Quantum bond vibrations in a C₈H₆ skeleton with one four-membered ring and one five-membered ring

In a Su–Schrieffer–Heeger model without Coulomb terms, 8 π electrons in all, each of spin ½, move on 8 carbon atoms, bonded along 1–2–3–4–5–2, 3–8–7–6–4. The one-electron matrix h has −t on each of the 9 bonds, and each t is the coordinate of its own untruncated oscillator, with the potential (t − 1)²/κ and the quantum ω. In units of an unstrained bond's hopping, κ = 1 and ω = 0.05. Enclose the ground energy E, counted from the free oscillators' zero-point energy.

Bounds are rounded outwards (lower ones down, upper ones up), and both terms of a bond's energy are rounded so as to lower it. The tables' gaps come from the printed numbers.

At t = 1, det(x + h) = x⁸ − 9x⁶ + 21x⁴ − 2x³ − 13x² + 2x + 1. The occupied Hückel levels are −2.438, −1.421, −0.864, −0.421, which give −10.288. A Lewis structure that doubles 1–2, 3–8, 4–5, 6–7, at t = 2, gives E ≤ −4·3 = −12.

At any geometry the electrons' energy is at least −tr|X|, with X = h − μ, and tr|X| ≤ tr(A + XA⁻¹X)/2 for every matrix A > 0. That is quadratic in the t's, so H lies above a set of softened harmonic oscillators. For μ = 0 and a diagonal A, each atom adds −A/2. A bond gains −ct², with c the mean of 1/A on its two atoms, and its ground energy is −c/(1 − κc) + (ω/2)(√(1 − κc) − 1).
A = 2.5, as in McClelland's bound, gives E ≥ −8·1.25 − 9(0.6667 + 0.0057) = −16.0516. Better, take A = 1.8 on the one atom with one bond, 2.4 on the four atoms with two bonds and 2.8 on the three atoms with three bonds:
one bond of type 1–3: c = 115/252, 1 − κc = 137/252, energy −0.8395 − 0.0066
two bonds of type 2–2: c = 5/12, 1 − κc = 7/12, energy −0.7143 − 0.006
four bonds of type 2–3: c = 65/168, 1 − κc = 103/168, energy −0.6311 − 0.0055
two bonds of type 3–3: c = 5/14, 1 − κc = 9/14, energy −0.5556 − 0.005
So E ≥ −(1·1.8 + 4·2.4 + 3·2.8)/2 − 1·0.8461 − 2·0.7203 − 4·0.6366 − 2·0.5606 = −15.8543.

From above, relaxing the bonds to t = 1 + κp, with p the bond order, moves the levels to −3.70, −2.32, −1.54, −0.99, at an elastic cost of 3.479. From the unrounded levels, that determinant gives E ≤ −13.616, and mixing in states with one phonon and one electron–hole pair gives E ≤ −13.635 (30 ms). The unrounded levels' HOMO–LUMO gap goes from 0.641 to 1.660. The tables give upper minus lower bound relative to the upper bound's gain over Hückel, here 3.347. The choice A = |X|, with μ at the Fermi level, makes the inequality exact at one geometry. At the relaxed one its diagonal is 1.73, 2.48, 2.27, 2.36, 1.89, 2.10, 2.13, 2.13. The first two rows are worked above, and each later bound is a separate certificate with a full matrix A.
A | E ≥ | gap
a number | −16.0516 | 72%
by number of bonds | −15.8543 | 66%
|X| with every t ≈ 1.56 | no bound: the oscillators are unstable | undefined
|X| at the relaxed geometry | −13.706 | 2.1%
optimized (90 ms) | −13.705 | 2.1%

At the relaxed geometry the comparison potential touches the true one and is convex, so for classical nuclei that geometry is the global minimum (to 10⁻⁶ in energy). The optimized A leaves frequencies of 0.39, 0.46, 0.54, 0.55, 0.59, 0.67, 0.71, 0.76, 0.81 times ω. Against the determinant it loses 0.089, 0.77% of that in the potential's minimum and 99.23% in zero-point energy, while the phonon admixture gains 0.019. Uncertified:
bonds | Hückel p | relaxed t | mean t in the lower bound
1–2 | 0.83 | 1.91 | 1.90
2–3 | 0.33 | 1.26 | 1.26
2–5 | 0.43 | 1.32 | 1.32
3–4 | 0.39 | 1.30 | 1.30
3–8, 6–7 | 0.74 | 1.85 | 1.83
4–5 | 0.63 | 1.80 | 1.78
4–6 | 0.51 | 1.39 | 1.40
7–8 | 0.54 | 1.40 | 1.42

one change | range of relaxed t | E ≥, relaxed A | E ≥, optimized A | E ≤ | gap
ω = 0.03 | as above | −13.670 | −13.670 | −13.627 | 1.3%
ω = 0.3 | as above | −14.150 | −14.127 | −13.717 | 12%
ω = 0.5 | as above | −14.506 | −14.445 | −13.774 | 19%
ω = 1 | as above | −15.395 | −15.178 | −13.890 | 36%
κ = 0.1 | 1.03 to 1.08 | −10.622 | −10.622 | −10.610 | 3.7%
κ = 0.2 | 1.06 to 1.17 | −10.956 | −10.956 | −10.936 | 3.1%
κ = 0.3 | 1.09 to 1.26 | −11.293 | −11.292 | −11.263 | 3.0%
κ = 1.2 | 1.29 to 2.11 | −14.416 | −14.415 | −14.337 | 1.9%
κ = 1.5 | 1.34 to 2.40 | −15.497 | −15.497 | −15.410 | 1.7%